Ground state of a quantum graph with one independent loop and ten Dirichlet ends

The wires are AB, AC, BD, CF, CJ, DE, EH, FG, GI, IJ, AO, BO, DO, EO, FO, GO, HO, HO, IO, JO of length 1. On each, the Hamiltonian is −d²/dx². At an end marked O, ψ = 0. At the vertices A to J, ψ is continuous and its outgoing slopes add up to zero. Bound the lowest level λ₁.

Bounds are rounded outwards (lower ones down, upper ones up), and the tabulated energies are rounded up. Gaps come from the printed bounds.

The total length is 20, and every point has two routes to O that share no wire, so rearrangement onto an interval gives λ₁ ≥ π²/400 ≥ 0.0246.

The torsion function w solves −w″ = 1. Its vertex values, named after the vertices, obey Σ(own − neighbour's)/ℓ = Σℓ/2, summed over a vertex's wires, of lengths ℓ:

6A − 2B − 2C = 3
−2A + 6B − 2D = 3
−2A + 6C − 2F − 2J = 3
−2B + 6D − 2E = 3
−2D + 6E − 2H = 3
−2C + 6F − 2G = 3
−2F + 6G − 2I = 3
−2E + 6H = 3
−2G + 6I − 2J = 3
−2C − 2I + 6J = 3

So (A, B, C, D, E, F, G, H, I, J) = (429, 378, 552, 348, 309, 435, 396, 222, 396, 435)/238.

wire | ℓ | w, with x from the first end | maximum | ∫w | ∫w²
AB | 1 | 429/238 + 2x/7 − x²/2 | 1.843 at x = 2/7 | 1.779 | 3.169
AC | 1 | 429/238 + 121x/119 − x²/2 | 2.3193 at C | 2.144 | 4.621
BD | 1 | 27/17 + 89x/238 − x²/2 | 1.658 at x = 89/238 | 1.609 | 2.590
CF | 1 | 276/119 + x/119 − x²/2 | 2.3194 at x = 1/119 | 2.157 | 4.674
CJ | 1 | 276/119 + x/119 − x²/2 | 2.3194 at x = 1/119 | 2.157 | 4.674
DE | 1 | 174/119 + 40x/119 − x²/2 | 1.519 at x = 40/119 | 1.464 | 2.146
EH | 1 | 309/238 + 16x/119 − x²/2 | 1.307 at x = 16/119 | 1.199 | 1.450
FG | 1 | 435/238 + 40x/119 − x²/2 | 1.884 at x = 40/119 | 1.829 | 3.349
GI | 1 | 198/119 + x/2 − x²/2 | 1.789 at x = 1/2 | 1.747 | 3.054
IJ | 1 | 198/119 + 79x/119 − x²/2 | 1.884 at x = 79/119 | 1.829 | 3.349
AO | 1 | 429/238 − 155x/119 − x²/2 | 1.803 at A | 0.985 | 1.242
BO | 1 | 27/17 − 37x/34 − x²/2 | 27/17 at B | 0.877 | 0.982
DO | 1 | 174/119 − 229x/238 − x²/2 | 1.462 at D | 0.814 | 0.843
EO | 1 | 309/238 − 95x/119 − x²/2 | 1.298 at E | 0.732 | 0.678
FO | 1 | 435/238 − 158x/119 − x²/2 | 1.828 at F | 0.997 | 1.274
GO | 1 | 198/119 − 277x/238 − x²/2 | 1.664 at G | 0.915 | 1.070
HO | 1 | 111/119 − 103x/238 − x²/2 | 0.9328 at H | 0.550 | 0.376
HO | 1 | 111/119 − 103x/238 − x²/2 | 0.9328 at H | 0.550 | 0.376
IO | 1 | 198/119 − 277x/238 − x²/2 | 1.664 at I | 0.915 | 1.070
JO | 1 | 435/238 − 158x/119 − x²/2 | 1.828 at J | 0.997 | 1.274

For a positive function, the least value of −w″/w is a lower bound (Barta), so λ₁ ≥ 1/max w ≥ 0.4311. As a trial state, w gives λ₁ ≤ ∫w/∫w² ≈ 26.246/42.261, at most 0.6211.

Grounding one more vertex (ψ = 0 there) gives a lowest level of at most λ₂. The new torsion function peaks at 13/8 for A, 2.052 for B, 1.420 for C, 2.222 for D, 2.286 for E, 1.595 for F, 1.946 for G, 2.310 for H, 1.946 for I and 1.595 for J. With C grounded it has A = 11/12, B = 5/4, D = 4/3, E = 5/4, F = 9/10, G = 6/5, H = 11/12, I = 6/5, J = 9/10 and peaks on BD and on DE, so Barta gives λ₂ ≥ 0.704.

With more digits, the energy of w is 26.2465/42.2606 ≈ 0.621063, and its variance is 20/42.2606 − 0.621063² ≈ 0.08753. Temple's bound is 0.621063 − 0.08753/(0.704 − 0.621063), which leaves nothing. Each further step solves −v″ = w and replaces w by v. The table gives its energy and variance, and Temple's bound both with λ₂ ≥ 0.704 and with λ₂ ≥ 0.925, which an exact count of levels proves.

step | upper | variance | lower, with 0.704 | with 0.925 | smaller gap/upper | time so far
1 | 0.6211 | 0.08753 | no bound | 0.3330 | 46% | <1 ms
2 | 0.59112 | 0.005354 | 0.5436 | 0.5750 | 2.7% | 3 ms
3 | 0.58344 | 0.00163 | 0.5699 | 0.5786 | 0.83% | 6 ms
4 | 0.58082 | 0.00057 | 0.5761 | 0.5791 | 0.30% | 9 ms

With the bound on λ₂ at 1.59 times the last energy, this converges slowly. On a wire of length ℓ, a solution of energy k² is fixed by its end values, which allows an exact count. The number of levels below k² is Σ⌊kℓ/π⌋ plus the number of negative Gaussian pivots of the vertex matrix with diagonal Σ cot kℓ and off-diagonals −1/sin kℓ.

Here every kℓ is below π, so only the pivots count.

k | pivots, A to J | count
0.761 | 3.15, 2.48, 2.30, 2.24, 2.21, 2.20, 2.19, 2.19, 2.19, 0.0018 | 0
0.7611 | 3.15, 2.48, 2.30, 2.24, 2.21, 2.20, 2.19, 2.19, 2.19, −0.00018 | 1

The count alone gives 0.57912 ≤ λ₁ ≤ 0.57928.